Bound states of a network with eight attractive vertices and three leads

The wires are AB, AF, CF, DE, DG, EH, GI, HK, JL, JM of length 1; AD, BC, GJ of length 2. Half-infinite leads start at A, F and I. A continuous ψ has the energy ∫ψ′² + Σαψ(vertex)², with α = −3 at C, D, H, J and M; α = −2 at A, E and F; α = 0 at G and K; α = 2 at B, I and L. Count the levels λ = −κ² below the continuum, and bound them.

Bounds on λ and κ are rounded outwards (lower ones down, upper ones up), and for the supersolution κ coth κℓ is rounded down and κ/sinh κℓ up. Percentages and factors come from the printed bounds, and are rounded up.

For given vertex values, named after the vertices, the least energy is approached with ψ linear on the wires and nearly constant on the leads:

A²/2 + 7B²/2 − 3C²/2 − D²/2 + 5G²/2 − H² + 3I² − J²/2 + K² + 3L² − 2M² − 2AB − AD − 2AF − BC − 2CF − 2DE − 2DG − 2EH − 2GI − GJ − 2HK − 2JL − 2JM
= 3(I − G/3)² + (K − H)² − 2(H + E/2)² + (1/2)(E − 2D)² + 3(L − J/3)² − 2(M + J/2)² − (1/3)(J + 3G/2)² + (35/12)(G − 12D/35)² − (199/70)(D + 35A/199)² + (117/199)(A − 199B/117 − 199F/117)² + (421/234)(B − 117C/421 − 398F/421)² − (690/421)(C + 62F/69)² − (137/69)F².

With six negative squares, there are exactly six negative levels.

Cutting every wire at its midpoint lowers all levels, and forcing ψ = 0 at a vertex's neighbours raises the lowest. Either way, each attractive vertex is left at the centre of a star, whose κ solves one equation.

vertex | cut star | pinned star
A | κ[1 + 2 tanh(κ/2) + tanh(κ)] = 2, κ ≤ 0.818 | unbound: Σ1/ℓ = 5/2 ≥ 2
C | κ[tanh(κ/2) + tanh(κ)] = 3, κ ≤ 1.803 | κ[coth(κ) + coth(2κ)] = 3, κ ≥ 1.4
D, J | κ[2 tanh(κ/2) + tanh(κ)] = 3, κ ≤ 1.421 | κ[2 coth(κ) + coth(2κ)] = 3, κ ≥ 0.631
E | κ[2 tanh(κ/2)] = 2, κ ≤ 1.544 | unbound: Σ1/ℓ = 2 ≥ 2
F | κ[1 + 2 tanh(κ/2)] = 2, κ ≤ 1.028 | unbound: Σ1/ℓ = 2 ≥ 2
H | κ[2 tanh(κ/2)] = 3, κ ≤ 1.981 | κ[2 coth(κ)] = 3, κ ≥ 1.28
M | κ[tanh(κ/2)] = 3, κ ≤ 3.244 | κ[coth(κ)] = 3, κ ≥ 2.98

So −10.6 ≤ λ₁ ≤ −8.88.

For given vertex values, the least energy plus κ²∫ψ² is a quadratic form. Its matrix Q has the diagonal α + κ×(leads) + Σκ coth κℓ and the off-diagonals −κ/sinh κℓ. At κ = 3.01, (κ coth κℓ, κ/sinh κℓ) is (3.024, 0.298) for ℓ = 1; (3.010, 0.015) for ℓ = 2. Rounded down and applied to (1, 1, 1, 1, 1, 1, 1, 1, 1, 3, 1, 1, 50), Q gives

A: 10.068×1 − 0.298×(1 + 1) − 0.015×1 = 9.457
B: 8.034×1 − 0.298×1 − 0.015×1 = 7.721
C: 3.034×1 − 0.015×1 − 0.298×1 = 2.721
D: 6.058×1 − 0.015×1 − 0.298×(1 + 1) = 5.447
E: 4.048×1 − 0.298×(1 + 1) = 3.452
F: 7.058×1 − 0.298×(1 + 1) = 6.462
G: 9.058×1 − 0.298×(1 + 1) − 0.015×3 = 8.417
H: 3.048×1 − 0.298×(1 + 1) = 2.452
I: 8.034×1 − 0.298×1 = 7.736
J: 6.058×3 − 0.015×1 − 0.298×(1 + 50) = 2.961
K: 3.024×1 − 0.298×1 = 2.726
L: 5.024×1 − 0.298×3 = 4.13
M: 0.024×50 − 0.298×3 = 0.306

Such a positive vector with no negative row (a supersolution) makes Q positive semidefinite, so λ₁ ≥ −9.0601. In general Q has one negative pivot for each level below −κ². Take the pivots from A to M.

At κ = 3.001 they are 10.0, 8.01, 3.02, 6.03, 4.02, 6.99, 9.02, 3.01, 8.01, 6.03, 2.99, 5.00, 0.0010, and at 3 the negative one is M's −7.3×10⁻⁶, so −9.0061 ≤ λ₁ ≤ −9.0000.
At κ = 1.655 they are 4.88, 5.35, 0.437, 2.22, 1.37, 2.13, 5.00, 0.244, 5.35, 2.22, 0.012, 3.59, −1.42, and at 1.654 the negative ones are K's −0.0079 and M's −1.4, so −2.7391 ≤ λ₂ ≤ −2.7357.
At κ = 1.513 they are 4.37, 5.08, 0.183, 1.85, 1.07, 0.028, 4.52, −0.133, 5.08, 1.85, 5.36, 3.40, −1.62, and at 1.512 the negative ones are F's −0.0032, H's −0.12 and M's −1.6, so −2.2892 ≤ λ₃ ≤ −2.2861.
At κ = 1.027 they are 2.75, 4.13, −0.627, 0.692, −0.371, 2.61, 5.54, 0.581, 4.01, 0.682, −0.0076, 8.61, 0.372, and at 1.026 the negative ones are C's −0.63, E's −0.38, K's −0.037 and M's −1.4, so −1.0548 ≤ λ₄ ≤ −1.0526.
At κ = 0.54 they are 1.41, 3.13, −1.28, −0.274, 3.50, 0.817, 3.05, −1.43, 3.39, −0.178, 1.76, 8.07, 0.0039, and at 0.539 the negative ones are C's −1.3, D's −0.28, H's −1.4, J's −0.18 and M's −0.0020, so −0.2916 ≤ λ₅ ≤ −0.2905.
At κ = 0.313 they are 0.942, 2.57, −1.49, −0.693, 1.46, −0.116, 2.70, 0.908, 2.80, −0.520, 0.020, −6.75, 2.43, and at 0.312 the negative ones are C's −1.5, D's −0.69, F's −0.12, J's −0.53, K's −0.10 and M's −0.13, so −0.09797 ≤ λ₆ ≤ −0.09734.

Against those upper bounds, κ² of the deepest cut stars overstates the binding energies by at most 17%, 44%, 43%, a factor of 2.3, a factor of 7.0 and a factor of 21, and the supersolution, with κ set just above the numerical ground state's, overstates the first by at most 0.67%.